Quantum bond vibrations in a C₁₉H₁₃⁺ skeleton with one five-membered ring, one six-membered ring and two seven-membered rings

In a Su–Schrieffer–Heeger model without Coulomb terms, 18 π electrons in all, each of spin ½, move on 19 carbon atoms, bonded along 1–2–3–4–5–6–7–8–9–10–11–12–13–7, 1–19–18–5, 4–8, 10–17–16–15–14–11. The one-electron matrix h has −t on each of the 22 bonds, and each t is the coordinate of its own untruncated oscillator, with the potential (t − 1)²/κ and the quantum ω. In units of an unstrained bond's hopping, κ = 0.4 and ω = 0.1. Enclose the ground energy E, counted from the free oscillators' zero-point energy.

Bounds are rounded outwards (lower ones down, upper ones up), and both terms of a bond's energy are rounded so as to lower it. The tables' gaps come from the printed numbers.

At t = 1, det(x + h) = (x² − 2)(x¹⁷ − 20x¹⁵ + 160x¹³ − 2x¹² − 658x¹¹ + 18x¹⁰ + 1491x⁹ − 44x⁸ − 1862x⁷ + 6x⁶ + 1227x⁵ + 66x⁴ − 381x³ − 48x² + 40x + 8). The occupied Hückel levels are −2.486, −2.189, −1.781, −1.511, −1.414, −1.250, −1.098, −0.782, −0.471, which give −25.964. A Lewis structure that doubles 1–19, 3–4, 5–18, 6–7, 8–9, 10–17, 11–14, 12–13, 15–16, at t = 1.4, gives E ≤ −9·2.4 = −21.6.

At any geometry the electrons' energy is at least −tr|X| − μ, with X = h − μ, and tr|X| ≤ tr(A + XA⁻¹X)/2 for every matrix A > 0. That is quadratic in the t's, so H lies above a set of softened harmonic oscillators. For μ = 0 and a diagonal A, each atom adds −A/2. A bond gains −ct², with c the mean of 1/A on its two atoms, and its ground energy is −c/(1 − κc) + (ω/2)(√(1 − κc) − 1).
A = 1.9, as in McClelland's bound, gives E ≥ −19·0.95 − 22(0.6667 + 0.0056) = −32.8406. Better, take A = 1.8 on the 13 atoms with two bonds and 2.2 on the six atoms with three bonds:
eight bonds of type 2–2: c = 5/9, 1 − κc = 7/9, energy −0.7143 − 0.006
ten bonds of type 2–3: c = 50/99, 1 − κc = 79/99, energy −0.633 − 0.0054
four bonds of type 3–3: c = 5/11, 1 − κc = 9/11, energy −0.5556 − 0.0048
So E ≥ −(13·1.8 + 6·2.2)/2 − 8·0.7203 − 10·0.6384 − 4·0.5604 = −32.688.

From above, relaxing the bonds to t = 1 + κp, with p the bond order, moves the levels to −3.03, −2.70, −2.22, −1.89, −1.76, −1.56, −1.34, −1.00, −0.62, at an elastic cost of 3.141. From the unrounded levels, that determinant gives E ≤ −29.097, and mixing in states with one phonon and one electron–hole pair gives E ≤ −29.147 (40 ms). The unrounded levels' HOMO–LUMO gap goes from 0.737 to 0.960. The tables give upper minus lower bound relative to the upper bound's gain over Hückel, here 3.183. The choice A = |X|, with μ at the Fermi level, makes the inequality exact at one geometry. At the relaxed one its diagonal is 1.61, 1.64, 1.60, 1.87, 1.92, 1.51, 1.91, 1.89, 1.52, 1.95, 1.93, 1.59, 1.60, 1.63, 1.67, 1.67, 1.62, 1.58, 1.65. The first two rows are worked above, and each later bound is a separate certificate with a full matrix A.
A | E ≥ | gap
a number | −32.8406 | 116%
by number of bonds | −32.688 | 111%
|X| with every t ≈ 1.24 | −29.326 | 5.6%
|X| at the relaxed geometry | −29.295 | 4.6%
optimized (0.6 s) | −29.291 | 4.5%

At the relaxed geometry the comparison potential touches the true one and is convex, so for classical nuclei that geometry is the global minimum (to 10⁻⁶ in energy). The optimized A leaves frequencies of 0.74 to 0.90 times ω. Against the determinant it loses 0.194, 1.3% of that in the potential's minimum and 98.7% in zero-point energy, while the phonon admixture gains 0.050. Uncertified:
bonds | Hückel p | relaxed t | mean t in the lower bound
1–2 | 0.66 | 1.27 | 1.26
1–19 | 0.61 | 1.24 | 1.24
2–3 | 0.63 | 1.25 | 1.25
3–4 | 0.62 | 1.25 | 1.25
4–5 | 0.46 | 1.18 | 1.18
4–8 | 0.47 | 1.18 | 1.18
5–6, 11–14 | 0.58 | 1.23 | 1.23
5–18 | 0.55 | 1.22 | 1.22
6–7 | 0.63 | 1.26 | 1.26
7–8 | 0.44 | 1.17 | 1.17
7–13 | 0.51 | 1.20 | 1.20
8–9 | 0.66 | 1.28 | 1.27
9–10 | 0.53 | 1.21 | 1.21
10–11 | 0.51 | 1.21 | 1.21
10–17 | 0.57 | 1.23 | 1.23
11–12 | 0.51 | 1.19 | 1.19
12–13 | 0.75 | 1.31 | 1.30
14–15 | 0.70 | 1.28 | 1.28
15–16 | 0.62 | 1.24 | 1.24
16–17 | 0.70 | 1.29 | 1.28
18–19 | 0.69 | 1.28 | 1.28

one change | range of relaxed t | E ≥, relaxed A | E ≥, optimized A | E ≤ | gap
ω = 0.03 | as above | −29.157 | −29.157 | −29.113 | 1.4%
ω = 0.3 | as above | −29.687 | −29.664 | −29.230 | 13%
ω = 0.5 | as above | −30.079 | −30.021 | −29.300 | 22%
ω = 1 | as above | −31.060 | −30.866 | −29.435 | 41%
κ = 0.1 | 1.04 to 1.08 | −26.800 | −26.800 | −26.760 | 5.0%
κ = 0.2 | 1.09 to 1.15 | −27.634 | −27.633 | −27.556 | 4.8%
κ = 0.3 | 1.13 to 1.23 | −28.465 | −28.463 | −28.352 | 4.6%
κ = 1.2 | 1.45 to 1.99 | −35.912 | −35.891 | −35.519 | 3.9%
κ = 1.5 | 1.53 to 2.28 | unstable | −38.373 | −37.922 | 3.8%